Levels of a sum of two powers in two dimensions, bounded by its classical partition function

In the continuum in two dimensions, H = −∇² + V(r) (ħ = 1, mass ½), with V(r) = r⁴ + 4√r. Bound the lowest level E for |m| = 0, 1, 2, 3, 5, 9 and 10, from integrals of the Boltzmann factor e^(−tV). Errors, in brackets, are relative to the kinetic energy.

Bounds are rounded outwards (lower ones down, upper ones up). Errors come from the printed numbers, unless stated otherwise.

Dividing out r^|m| makes each of these levels a ground state in D = 2 + 2|m| dimensions. There the classical partition function is Z = cJ/t^(D/2), with J = ∫r^(D−1) e^(−tV) dr and c = 2^(1−D)/Γ(D/2). Golden–Thompson gives e^(−tE) ≤ Z for every t (Symanzik's bound). One can instead bound the kinetic energy by the density's entropy (log-Sobolev), and then use Gibbs' variational principle. That raises the bound to E ≥ (D ln(e/2) − ln Z)/t, which is exact for an oscillator. For comparison, Hardy's inequality gives E ≥ min[V + 0.25(D − 2)²/r²]. From above, ψ = e^(−tV/2) has the energy ⟨V⟩ + 0.25t²⟨V′²⟩, where V′ = 2/√r + 4r³. Integrals are enclosed in interval arithmetic, and errors are measured from the middle of a validated node count's interval.

For m = 0, D = 2, c = 1/2 and 5.5365 < E < 5.5366, with a kinetic energy near 1.88.
- Symanzik, at t = 0.73: J ≈ 0.05334 and ln Z ≈ −3.310, so E ≥ 4.53 (54%).
- Log-Sobolev, at t = 0.53: J ≈ 0.10527, so tE is at least about 0.6137 + 2.3095, and E ≥ 5.515 (1.1%). Numerically, Gibbs' step causes 82% of the unrounded error.
- The trial state, at t = 0.45: ⟨V⟩ ≈ 3.935 and ⟨V′²⟩ ≈ 36.717, so E ≤ 5.80 (14%).

The log-Sobolev bound in the other sectors:
|m| | c | t | J | ln Z | lower
1 | 1/8 | 0.51 | 0.063803 | −3.4847 | 9.239 (1.2%)
2 | 1/64 | 0.48 | 0.081764 | −4.4609 | 13.129 (1.4%)
3 | 1/768 | 0.45 | 0.1534 | −5.324 | 17.28 (1.4%)
5 | 1/245760 | 0.41 | 0.9330 | −7.132 | 26.37 (1.2%)
9 | 1/190253629440 | 0.35 | 166.8 | −10.357 | 47.12 (0.83%)
10 | 1/7610145177600 | 0.34 | 738.1 | −11.190 | 52.76 (0.78%)

The other two lower bounds, the trial state's upper bound, and the true level with its uncertified kinetic energy:
|m| | Hardy | Symanzik | trial state | E between | ⟨T⟩
1 | 5.54 (95%) | 7.23 (52%) | 9.46 (4.3%) | 9.2883 and 9.2884 | 3.95
2 | 8.94 (68%) | 9.94 (52%) | 13.49 (4.3%) | 13.2152 and 13.2153 | 6.33
3 | 12.67 (53%) | 12.78 (52%) | 17.77 (4.1%) | 17.405 and 17.406 | 8.96
5 | 21.0 (37%) | 18.9 (52%) | 27.04 (3.4%) | 26.541 and 26.542 | 14.8
9 | 40.8 (23%) | 32.8 (51%) | 48.04 (2.4%) | 47.356 and 47.357 | 28.4
10 | 46.2 (21%) | 36.6 (51%) | 53.73 (2.2%) | 53.010 and 53.011 | 32.1

Hardy beats Symanzik for |m| = 5, 9 and 10, but never beats log-Sobolev here.